An off-centre donor in a flat parabolic wire

The confinement has ω_x = 2. In effective atomic units and without spin, H = ½p² + 2(x − 1)² − 1/r. Enclose E, the lowest level with even parity under y → −y, in the 2D continuum.

Bounds, including intermediate ones, are rounded outwards (lower ones down, upper ones up). Gaps and percentages come from the printed numbers.

Expanded, H = H₀ − 1/r with H₀ = ½p² + 2x² − 4x + 2. Its normal modes have Ω = 2 along x, and motion along y is free. So its spectrum in the sector starts at E₀ = 1.

Dropping the harmonic terms leaves the Coulomb level n = 1/2, so E ≥ −2. Giving 0.47p² to the attraction puts its level n = 1/2 at −2/0.94. Then H₀ − 0.47p² starts at 1·√0.06 ≥ 0.244. Together, E ≥ −1.884. From above, the trial function e^(−λr) with n, abs(m) = 1/2, 0 has ⟨H⟩ = 0.5λ² − 2λ + 2 + 1.5/λ², and λ = 2.3 gives E ≤ 0.329.

To prove E ≥ ε, show that H − ε has no negative eigenvalue. For a share t of the kinetic energy, write H − ε = [t(p² + λ²)/2 − 1/r] + W. The bracket is diagonal in the Sturmians, which are Coulomb functions with the common exponent λ and ⟨1/r⟩ = 1. Its entries are tλn − 1, with n = radial nodes + |m| + ½, so only the first few are negative. If W ≥ 0, then W ≥ WP(PWP)⁻¹PW for any projector P (Aronszajn), and with P on a few Sturmians that leaves a finite matrix. For one function φ, with w = ⟨s, Wφ⟩ on each Sturmian s, the determinant changes sign, so that one negative eigenvalue is lifted, if ⟨φ, Wφ⟩ + Σw²/(tλn − 1) < 0. Sturmians left out of a table have w = 0.

Take t = 0.34, λ = 3 and ε = −0.72. Then H₀ − 0.17p² starts at 1·√0.66 ≥ 0.81240. That is at least ε + tλ²/2 = 0.81, so W ≥ 0. For the single Sturmian φ with n, abs(m) = 1/2, 0,
  Wφ = [0.99/r − 1.78 + 2x² − 4x]φ.
The table has each operator's element between s and φ at λ = 1. By scaling, w is their sum with the weights −1.78/3 ≈ −0.59333, 2/3³ ≈ 0.074074 and −4/3² ≈ −0.44444, plus 0.99 for s = φ.
s (n, abs(m)) | overlap | x² | x | w | tλn − 1 | w²/(tλn − 1)
1/2, 0 | 1/2 | 3/8 | 0 | 0.7211 | −0.49 | −1.061
3/2, 0 | −1/2 | −9/8 | 0 | 0.2133 | 0.53 | 0.08584
3/2, 1 | 0 | 0 | 3/4 | −0.3333 | 0.53 | 0.2096
5/2, 0 | 0 | 9/8 | 0 | 0.08333 | 1.55 | 0.0045
5/2, 1 | 0 | 0 | −√3/4 | 0.1924 | 1.55 | 0.02388
5/2, 2 | 0 | 5√3/8 | 0 | 0.08019 | 1.55 | 0.0041
7/2, 0 | 0 | −3/8 | 0 | −0.02778 | 2.57 | 3.0e-4
7/2, 2 | 0 | −√15/8 | 0 | −0.03586 | 2.57 | 5.0e-4
The last column and ⟨φ, Wφ⟩ = 0.7211 add up to −0.011 < 0. That lifts the bracket's only negative entry, so E ≥ −0.72.

A mixture φ = Σ c·s does better, at t = 0.37, λ = 2.5 and ε = −0.43. Then H₀ − 0.185p² starts at 1·√0.63 ≥ 0.79372. That covers ε + tλ²/2 = 0.72625. With ⟨X⟩ for ⟨s, Xφ⟩ at λ = 2.5,
  w = ⟨s, Wφ⟩ = 1.575·n·c − 0.695⟨1⟩ + 2⟨x²⟩ − 4⟨x⟩.
s (n, abs(m)) | c | ⟨1⟩ | ⟨x²⟩ | ⟨x⟩ | w | tλn − 1 | w²/(tλn − 1)
1/2, 0 | 20 | 4.2000 | 0.55200 | 0.36000 | 12.495 | −0.5375 | −290.47
3/2, 0 | −1 | −4.6000 | −1.7520 | −1.0800 | 1.6505 | 0.3875 | 7.0301
3/2, 1 | 3 | 1.8000 | 1.0800 | 2.7600 | −3.0435 | 0.3875 | 23.904
5/2, 0 | 0 | 0.40000 | 1.9440 | 1.0800 | −0.71000 | 1.3125 | 0.384
5/2, 1 | 0 | −1.0392 | −1.8706 | −1.8706 | 4.4634 | 1.3125 | 15.179
5/2, 2 | 0 | 0 | 1.73205 | 1.03923 | −0.69282 | 1.3125 | 0.366
7/2, 0 | 0 | 0 | −0.84000 | −0.36000 | −0.24000 | 2.2375 | 0.0257
7/2, 1 | 0 | 0 | 1.3227 | 0.19596 | 1.8616 | 2.2375 | 1.55
7/2, 2 | 0 | 0 | −0.960500 | −0.464758 | −0.061968 | 2.2375 | 0.00172
7/2, 3 | 0 | 0 | 0.79689 | 0 | 1.5938 | 2.2375 | 1.14
9/2, 0 | 0 | 0 | 0.096000 | 0 | 0.19200 | 3.1625 | 0.0117
9/2, 1 | 0 | 0 | −0.34153 | 0 | −0.68306 | 3.1625 | 0.148
9/2, 2 | 0 | 0 | 0.10733 | 0 | 0.21466 | 3.1625 | 0.0146
9/2, 3 | 0 | 0 | −0.30120 | 0 | −0.60240 | 3.1625 | 0.115
Here Σ cw = 239.1 and the last column sums to −240.6. Their total is negative, so E ≥ −0.43.

Now P takes all Sturmians with n ≤ N. The upper bound is Rayleigh–Ritz's in the same shells, with its own λ, and both are checked in interval arithmetic.
N | functions | λ | t | lower | upper | gap/binding | seconds, given λ
1/2 | 1 | 2.8 | 0.38 | −0.71 | 0.33 | 0.77 | 0.03
3/2 | 3 | 2.3 | 0.43 | −0.393 | −0.274 | 0.088 | 0.03
5/2 | 6 | 3 | 0.27 | −0.375 | −0.324 | 0.038 | 0.03
9/2 | 15 | 3 | 0.268 | −0.3534 | −0.3466 | 0.0050 | 0.03
13/2 | 28 | 3 | 0.267 | −0.35025 | −0.34921 | 7.7e-4 | 0.04
19/2 | 55 | 4 | 0.158 | −0.349687 | −0.349570 | 8.7e-5 | 0.07
27/2 | 105 | 4 | 0.158 | −0.3496029 | −0.34960087 | 1.5e-6 | 0.1
39/2 | 210 | 4 | 0.15 | −0.349601398 | −0.349601369 | 2.1e-8 | 0.1
The binding energy obeys 1.349601369 ≤ E₀ − E ≤ 1.349601398, and relative gaps use its lower end. The earlier lower bounds fall short of the best upper one by 122% (free atom), 114% (shared kinetic energy), 27% (one-function projection) and 6.0% (mixture). For a host like InP (mass 0.08, permittivity 12.5) the energy unit is 13.9 meV, so this level lies about 18.8 meV below E₀.

Perturbation theory from −2 adds 2.375 at first order, and −159/1024 (|m| = 0), −1.3125 (|m| = 1) and −85/1024 (|m| = 2) at second order. Its total, −1.176, is below the best lower bound by 61% of the binding energy.

Keeping only the lowest angular momenta, at N = 19/2 and the same λ, with t searched afresh:
max abs(m) | its weight in ψ at N = 39/2 (uncertified) | lower | upper
0 | 0.8063 | −0.82 | 0.31
1 | 0.1865 | −0.385 | −0.314
2 | 0.0033 | −0.3569 | −0.337
3 | 0.0033 | −0.3547 | −0.3448
4 | 5.9e-4 | −0.35037 | −0.34875

The best Ritz function's moments (uncertified), with the first trial's in brackets, are ⟨1/r⟩ ≈ 2.96 (4.60), ⟨x²⟩ ≈ 0.439 (0.142), ⟨y²⟩ ≈ 0.314 (0.142) and ⟨x⟩ ≈ 0.437 (0).

Other levels, bounded the same way:
sector | level | lower | upper | level − E ≥ | ≤
odd in y | 1 | 0.7178 | 0.7183 | 1.0674 | 1.0680

Varying a factor on the confining frequencies:
factor | E₀ | binding at least | at most
0.3 | 0.3 | 2.0964 | 2.0966
0.7 | 0.7 | 1.7476 | 1.7478
1 | 1 | 1.3496 | 1.3497
1.4 | 1.4 | 0.9781 | 0.9782